Stretching zero-point energy of 1,1-difluorosiletane

Consider the 6 bonds to hydrogen of 1,1-difluorosiletane (SMILES F[Si]1(F)CCC1), leaving out all other motion: 1 and 2 are C–H (1.102 Å, a = 1.94 Å⁻¹); 3 and 4 are C–H (1.099 Å, a = 1.93 Å⁻¹); 5 is C–H (1.101 Å, a = 1.95 Å⁻¹); 6 is C–H (1.101 Å, a = 1.96 Å⁻¹). With Δrᵢ a bond's extension and aᵢ its Morse parameter, let xᵢ = aᵢΔrᵢ ∈ ℝ, pᵢ = −i∂/∂xᵢ and yᵢ = 1 − exp(−xᵢ). Wilson's kinetic matrix and B3LYP/def2-SVP force constants, rounded and without couplings under 0.4%, give symmetric matrices g and f. In cm⁻¹, H = p·gp + y·fy, with

p·gp = 68.2(p₁² + p₂²) + 67.5(p₃² + p₄²) + 68.9p₅² + 69.7p₆² − 3.3(p₁p₃ + p₂p₄) − 3.2p₅p₆,
y·fy = 35200(y₁² + y₂²) + 36300(y₃² + y₄²) + 34800y₅² + 34400y₆² + 360(y₁y₃ + y₂y₄) + 440y₅y₆.

Bound its lowest eigenvalue E. All claims are about this model, not about experiment.

Bounds, including any figure marked "at least", are rounded outwards (lower ones down, upper ones up); within lower bounds, ε and d·η/2 are rounded up, and the bonds' energies down. The percentages below come from the printed numbers.

Uncoupled, each bond would be a Morse oscillator with energy √(gᵢᵢfᵢᵢ) − gᵢᵢ/4, in all 2·1532.3499 + 2·1548.4524 + 1531.2323 + 1531.0194 = 9223.8563. Since |2gᵢⱼpᵢpⱼ| ≤ ε(gᵢᵢpᵢ² + gⱼⱼpⱼ²) for ε = |gᵢⱼ|/√(gᵢᵢgⱼⱼ), and likewise for f, paying for the cross terms leaves the shares (0.975, 0.975, 0.975, 0.975, 0.976, 0.976) of the gᵢᵢ and (0.994, 0.994, 0.994, 0.994, 0.993, 0.993) of the fᵢᵢ. So E ≥ 2·1508.68 + 2·1524.53 + 1507.58 + 1507.37 = 9081.37, and with one quantum in bond 6 the next level is at least 11994.09.

Completing a square with any vector field F(x) gives p·gp ≥ div F − F·g⁻¹F. Take F = N(y − η) for a matrix N with diagonal d, so that div F = Σdᵢ(1 − yᵢ), and put η = f⁻¹d/2. What remains is a quadratic form, and

E ≥ tr N − d·η/2 whenever f − Nᵀg⁻¹N ⪰ 0.

For N = diag(1534.2, 1534.2, 1550.1, 1550.1, 1535.3, 1535.3) that matrix has the pivots 667, 667, 2.74, 2.74, 571, 2.60, and E ≥ 9239.2 − 100.05. The choice N = √(gf) makes the matrix vanish. Its trace is half the sum of the harmonic frequencies 3070.7, 3080.4, 3080.4, 3122.5, 3148.4, 3148.4, which before their rounding is at least 9325.3495. It has d = (1549.23, 1549.23, 1565.16, 1565.16, 1548.29, 1548.28) and η = (0.0219, 0.0219, 0.0215, 0.0215, 0.0221, 0.0224), whose unrounded values give d·η/2 ≤ 101.9192.

From above, take the product of exp(−bᵢ(1 − mᵢ)xᵢ + bᵢyᵢ), with b = (22.72, 22.72, 23.19, 23.19, 22.47, 22.22) and means ⟨y⟩ = m = (0.0219, 0.0219, 0.0215, 0.0215, 0.0221, 0.0224). Its energy is 4561.246 (kinetic) + 4561.032 (variances) + 102.138 (m·fm). Ritz's method multiplies it by polynomials in y. Each distance below is to the best opposite bound, 9223.437853 or 9223.437854, relative to the anharmonic correction 101.9192.

method | bound | distance | time
N diagonal | ≥ 9139.15 | 83% | 20 ms
N on bonds that meet (12 entries) | ≥ 9223.4303 | 0.0074% | 20 ms
N full (36 entries) | ≥ 9223.4303 | 0.0074% | 3 ms
degree 0 (1 function) | ≤ 9224.42 | 0.96% | 30 ms
degree 2 (28 functions) | ≤ 9223.453 | 0.015% | 30 ms
degree 4 (210 functions) | ≤ 9223.437869 | 1.6×10⁻⁵% | 50 ms
degree 6 (924 functions) | ≤ 9223.437854 | 9.8×10⁻⁷% | 50 ms

Temple's inequality, with the variance 0.001075 at degree 6 and the next level's bound 11994.09, gives E ≥ 9223.437853. That beats the full N. So 9223.437853 ≤ E ≤ 9223.437854 for 1,1-difluorosiletane, and the uncoupled value is too high by at least 0.41.

Forcing some entries of N to zero, and maximizing its trace again, shows what the 5 kinds of pair with the largest |NᵢⱼNⱼᵢ| are worth; the loss is the fall in the lower bound. Couplings are relative to the geometric mean of the diagonal, and the correlation of the y's is the Ritz state's.

pairs | bonds | in g | in f | correlation | loss
(1,3) (2,4) | C–H, C–H | −0.024 | 0.005 | −0.015 | 59
(5,6) | C–H, C–H | −0.023 | 0.006 | −0.015 | 25
(1,2) | C–H, C–H | 0 | 0 | 0.000 | <0.3
(1,4) (2,3) | C–H, C–H | 0 | 0 | 0.000 | <0.3
(1,5) (2,5) | C–H, C–H | 0 | 0 | 0.000 | <0.3

For other masses, recalculate the full N, and the Ritz value at degree 6 with b and m adapted to the new g. A deuteron on bond 1 makes g₁₁ = 36.75 and 8819.0703 ≤ E ≤ 8819.0784. A deuteron on bond 3 makes g₃₃ = 36.37 and 8814.7097 ≤ E ≤ 8814.7178. A deuteron on bond 5 makes g₅₅ = 37.12 and 8819.2914 ≤ E ≤ 8819.2994. A deuteron on bond 6 makes g₆₆ = 37.6 and 8820.1165 ≤ E ≤ 8820.1245. In this model deuterium therefore prefers bond 3 (C–H), by at least 4.3 cm⁻¹.

Gaps and ratios use the printed bounds unless stated. Intermediate decimals and uncertified values are each rounded from full precision. The final lower bound is from Temple's inequality.